Certified correlations of the spin-(1, ½) Heisenberg chain with four-spin exchange

Each cell n ∈ ℤ has spins aₙ and bₙ of lengths 1 and ½ (ħ = 1), and

H = Σₙ [aₙ·bₙ + bₙ·aₙ₊₁ − (aₙ·bₙ)(aₙ₊₁·bₙ₊₁) − (bₙ·aₙ₊₁)(bₙ₊₁·aₙ₊₂)].

Bound the mean of O = aₙ·aₙ₊₁, averaged over n, in every ground state, and then other correlations.

Bounds are rounded outwards (lower ones down, upper ones up). Widths come from the printed bounds.

The spectrum of O runs from −2 to 1. A matrix-product state of bond dimension χ = 48 has energy at most U = −2.6117 per cell. A ground state of H is a trial state for H + tΣₙO, so if that operator's energy is at least L(t), then t⟨O⟩ ≥ L(t) − U.

For t = 0.25, that operator is the sum of the translates of

K = −0.58 a₁·b₁ + 1.4 a₂·b₂ + 0.18 a₃·b₃ + 0.18 b₁·a₂ + 1.4 b₂·a₃ − 0.58 b₃·a₄ − 1.1 (a₁·b₁)(a₂·b₂) + 0.1 (a₂·b₂)(a₃·b₃) + 0.1 (b₁·a₂)(b₂·a₃) − 1.1 (b₂·a₃)(b₃·a₄) + 0.02 a₁·a₂ + 0.21 a₂·a₃ + 0.02 a₃·a₄.

The lowest sectors of K begin at −2.416 for total spin ½, −2.426 for 3/2 and −2.430 for 5/2. So ⟨O⟩ ≥ (−2.430 + 2.6117)/0.25 ≥ 0.726.

For t = −2, take

K = 0.3 a₁·b₁ + 0.7 a₂·b₂ + 0.7 b₁·a₂ + 0.3 b₂·a₃ − (a₁·b₁)(a₂·b₂) − (b₁·a₂)(b₂·a₃) − a₁·a₂ − a₂·a₃.

The lowest sectors of K begin at −1.748 for total spin 0, −3.243 for 1 and −4.571 for 2. So ⟨O⟩ ≤ (−4.571 + 2.6117)/(−2) ≤ 0.980.

Averaged over translations, any state's density matrix on the consecutive sites b₁, a₂, b₂, a₃, b₃, a₄, b₄, a₅, b₅ (written b₁…b₅) has equal marginals on its first and last seven spins. Minimizing the energy over all such matrices, at round values of t picked with hindsight from the optimization below, gives:

t | L(t) | ⟨O⟩
−1 | −3.489 | ≤ 0.878
−0.5 | −3.045 | ≤ 0.867
−0.2 | −2.7852 | ≤ 0.868
0.1 | −2.5333 | ≥ 0.784
0.2 | −2.4515 | ≥ 0.801
0.5 | −2.315 | ≥ 0.593

With t optimized for each side, and shown rounded, the interval closes as follows. Each row rests on separate certificates, which are not printed. Widths are fractions of the operator's spectral range.

best cluster tried of each length, by L(0) | L(0) | best t (lower, upper) | ⟨O⟩ | width | time
a₁…a₃ | −2.705 | 0.3495, −3.0344 | 0.511 to 0.967 | 15% | 0.07 s
a₁…b₃ | −2.669 | 0.35, −1.56 | 0.650 to 0.943 | 9.8% | 0.1 s
a₁…a₄ | −2.627 | 0.365, −0.63 | 0.766 to 0.887 | 4.0% | 0.2 s
a₁…b₄ | −2.625 | 0.383, −0.596 | 0.778 to 0.884 | 3.5% | 0.5 s
b₁…b₅ | −2.6163 | 0.26, −0.33 | 0.802 to 0.864 | 2.1% | 3 s

Without any U, b₁…b₅ allows −1.501 to 1; with U = −1.49999 (χ = 1), −1.170 to 1; with U = −2.549 (χ = 2), 0.650 to 0.930; with U = −2.6076 (χ = 4), 0.789 to 0.874.

The same method bounds other means. The last two columns, from the density matrix that gives L(0) and from the trial state, are uncertified.

operator | spectral range | proved on b₁…b₅ | width | at L(0) | trial state
aₙ·bₙ | 1.5 | −0.763 to −0.660 | 6.9% | −0.713 | −0.713
(aₙ·bₙ)(aₙ₊₁·bₙ₊₁) | 1.5 | 0.531 to 0.657 | 8.4% | 0.595 | 0.592
aₙ·aₙ₊₁ | 3 | 0.802 to 0.864 | 2.1% | 0.835 | 0.832
bₙ·bₙ₊₁ | 1 | 0.161 to 0.188 | 2.7% | 0.175 | 0.173
aₙ·bₙ₊₁ | 1.5 | −0.354 to −0.276 | 5.2% | −0.315 | −0.307
aₙ·aₙ₊₂ | 3 | 0.659 to 0.759 | 3.3% | 0.712 | 0.684
bₙ·bₙ₊₂ | 1 | 0.096 to 0.139 | 4.3% | 0.118 | 0.108
aₙ·bₙ₊₂ | 1.5 | −0.337 to −0.225 | 7.5% | −0.287 | −0.251
aₙ·aₙ₊₃ | 3 | 0.592 to 0.813 | 7.4% | 0.734 | 0.641

These averages over n have consequences. The spins aₙ and bₙ are entangled for at least some n, as −0.66 < −0.5, the limit for separable states.